Four estimates tested against bounds for atoms coupled to cavities on a triangle with a tail

The bonds ⟨ij⟩ are 1–2, 1–3, 2–3, 3–4. N bosonic excitations hop by −Σ t(bᵢ†bⱼ + bⱼ†bᵢ). On site 4 a two-level atom holds at most one, at energy δ, and elsewhere a cavity holds any number, at energy 0. On which side of the lowest eigenvalue E₀ do the usual estimates from three moments of a state φ fall?
  (a) N = 3; t = 1; δ = −4; φ is built from a configuration of lowest energy
  (b) N = 3; t = 1; δ = 4; φ is built from a configuration of lowest energy

Bounds are rounded outwards (lower ones down, upper ones up), while estimates and Ritz values are rounded to the nearest. Percentages come from the rounded numbers as printed.

(a) Use the symmetric wavefunction ψ of the N positions, labelled by the sites' occupations. A hop from a site with n bosons then carries a factor n. No off-diagonal element is positive, so by Perron–Frobenius some ground state is nonnegative and has every symmetry. Up to the site permutation (1 2), the amplitudes (with their weights) are ψ₁ on 3000 (2), ψ₂ on 2100 (6), ψ₃ on 2010 (6), ψ₄ on 2001 (6), ψ₅ on 1110 (6), ψ₆ on 1101 (6), ψ₇ on 1020 (6), ψ₈ on 1011 (12), ψ₉ on 0030 (1), ψ₁₀ on 0021 (3). The weight w counts the configurations that share an amplitude, times N!/Π nᵢ!. H is symmetric for the squared norm Σ wψ², and ⟨H⟩ = Σ wψ(Hψ)/Σ wψ². On the amplitudes, H acts as
  (Hψ)₁ = −3ψ₂ − 3ψ₃
  (Hψ)₂ = −ψ₁ − 2ψ₂ − ψ₃ − 2ψ₅
  (Hψ)₃ = −ψ₁ − ψ₂ − ψ₄ − 2ψ₅ − 2ψ₇
  (Hψ)₄ = −ψ₃ − 4ψ₄ − 2ψ₆ − 2ψ₈
  (Hψ)₅ = −2ψ₂ − 2ψ₃ − ψ₆ − 2ψ₇
  (Hψ)₆ = −2ψ₄ − ψ₅ − 4ψ₆ − 2ψ₈
  (Hψ)₇ = −2ψ₃ − 2ψ₅ − ψ₇ − 2ψ₈ − ψ₉
  (Hψ)₈ = −ψ₄ − ψ₆ − ψ₇ − 5ψ₈ − ψ₁₀
  (Hψ)₉ = −6ψ₇ − 3ψ₁₀
  (Hψ)₁₀ = −4ψ₈ − ψ₉ − 4ψ₁₀

φ = (0, 0, 0, 1, 0, 0, 0, 0, 0, 0) has Hφ = (0, 0, −1, −4, 0, −2, 0, −1, 0, 0) and H²φ = (3, 1, 4, 23, 4, 18, 4, 11, 0, 4). Its means of H, H² and H³ are −24/6, 138/6, −924/6, so its energy is η = −4, with variance σ² = 7 and third central moment κ = −6. In the span of φ and Hφ, the Ritz values are η + y ± √(y² + σ²) with y = κ/(2σ²), here −31/7 ± √(9/49 + 7) ≈ −7.109, −1.748, and φ's squared overlap with the lower state is p = [1 + y/√(y² + σ²)]/2 ≈ 0.420.

For any positive ψ, the lowest level is a weighted average of the entry-by-entry ratios Hψ/ψ, as the overlap of ψ with that nonnegative ground state shows. So the least ratio is a lower bound (Barta), while ⟨H⟩ is an upper bound. ψ = (12, 12, 22, 52, 22, 52, 32, 55, 43, 58) gives Hψ = (−102, −102, −184, −444, −184, −444, −273, −469, −366, −495), with ratios of about −8.5, −8.5, −8.36, −8.54, −8.36, −8.54, −8.53, −8.53, −8.51, −8.53. The least gives E₀ ≥ −111/13 ≥ −8.5385, and ⟨H⟩ = (−2448 − 7344 − 24288 − 138528 − 24288 − 138528 − 52416 − 309540 − 15738 − 86130)/(288 + 864 + 2904 + 16224 + 2904 + 16224 + 6144 + 36300 + 1849 + 10092) ≤ −8.5214.

Hence −8.5385 ≤ E₀ ≤ −8.5214, a gap of 0.38% of the trial energy's depth below the best unsymmetrized configuration (at −4). Numerically (uncertified) E₀ ≈ −8.5218, so the lower bound has 98% of the slack.

Set against that enclosure, the estimates from φ (with the Ritz values and p unrounded) are
  Weinstein, η − σ: −6.646, above E₀
  Temple, η − σ²/(β − η) with the upper Ritz value for β: −7.109, above E₀
  Davidson, which multiplies the lower Ritz value's gain on η by 2 − p: −8.912, below E₀
  connected moments, η − σ⁴/κ: 4.167, above E₀
Temple's formula has returned the lower Ritz value, an upper bound: it needs a β that is at most the second level. Weinstein's interval η ± σ always holds some level, but here not the lowest.

(b) Now
  (Hψ)₁ = −3ψ₂ − 3ψ₃
  (Hψ)₂ = −ψ₁ − 2ψ₂ − ψ₃ − 2ψ₅
  (Hψ)₃ = −ψ₁ − ψ₂ − ψ₄ − 2ψ₅ − 2ψ₇
  (Hψ)₄ = −ψ₃ + 4ψ₄ − 2ψ₆ − 2ψ₈
  (Hψ)₅ = −2ψ₂ − 2ψ₃ − ψ₆ − 2ψ₇
  (Hψ)₆ = −2ψ₄ − ψ₅ + 4ψ₆ − 2ψ₈
  (Hψ)₇ = −2ψ₃ − 2ψ₅ − ψ₇ − 2ψ₈ − ψ₉
  (Hψ)₈ = −ψ₄ − ψ₆ − ψ₇ + 3ψ₈ − ψ₁₀
  (Hψ)₉ = −6ψ₇ − 3ψ₁₀
  (Hψ)₁₀ = −4ψ₈ − ψ₉ + 4ψ₁₀

φ = (1, 0, 0, 0, 0, 0, 0, 0, 0, 0) has Hφ = (0, −1, −1, 0, 0, 0, 0, 0, 0, 0) and H²φ = (6, 3, 1, 1, 4, 0, 2, 0, 0, 0). Its means of H, H² and H³ are 0/2, 12/2, −24/2, so η = 0, with σ² = 6 and κ = −12. The Ritz values are −1 ± √(1 + 6) ≈ −3.646, 1.646, and p ≈ 0.311.

ψ = (48, 48, 51, 9, 51, 9, 54, 9, 58, 10) gives Hψ = (−297, −297, −315, −51, −315, −51, −334, −55, −354, −54), with ratios of about −6.19, −6.19, −6.18, −5.67, −6.18, −5.67, −6.19, −6.11, −6.10, −5.4. The least gives E₀ ≥ −99/16 = −6.1875, and ⟨H⟩ = (−28512 − 85536 − 96390 − 2754 − 96390 − 2754 − 108216 − 5940 − 20532 − 1620)/(4608 + 13824 + 15606 + 486 + 15606 + 486 + 17496 + 972 + 3364 + 300) ≤ −6.1670.

Hence −6.1875 ≤ E₀ ≤ −6.1670, a gap of 0.33% of the trial energy's depth below the best unsymmetrized configuration (at 0). Numerically E₀ ≈ −6.1680, so the lower bound has 95% of the slack.

Set against that enclosure, the estimates from φ (with the Ritz values and p unrounded) are
  Weinstein: −2.449, above E₀
  Temple: −3.646, above E₀
  Davidson: −6.158, above E₀
  connected moments: 3.000, above E₀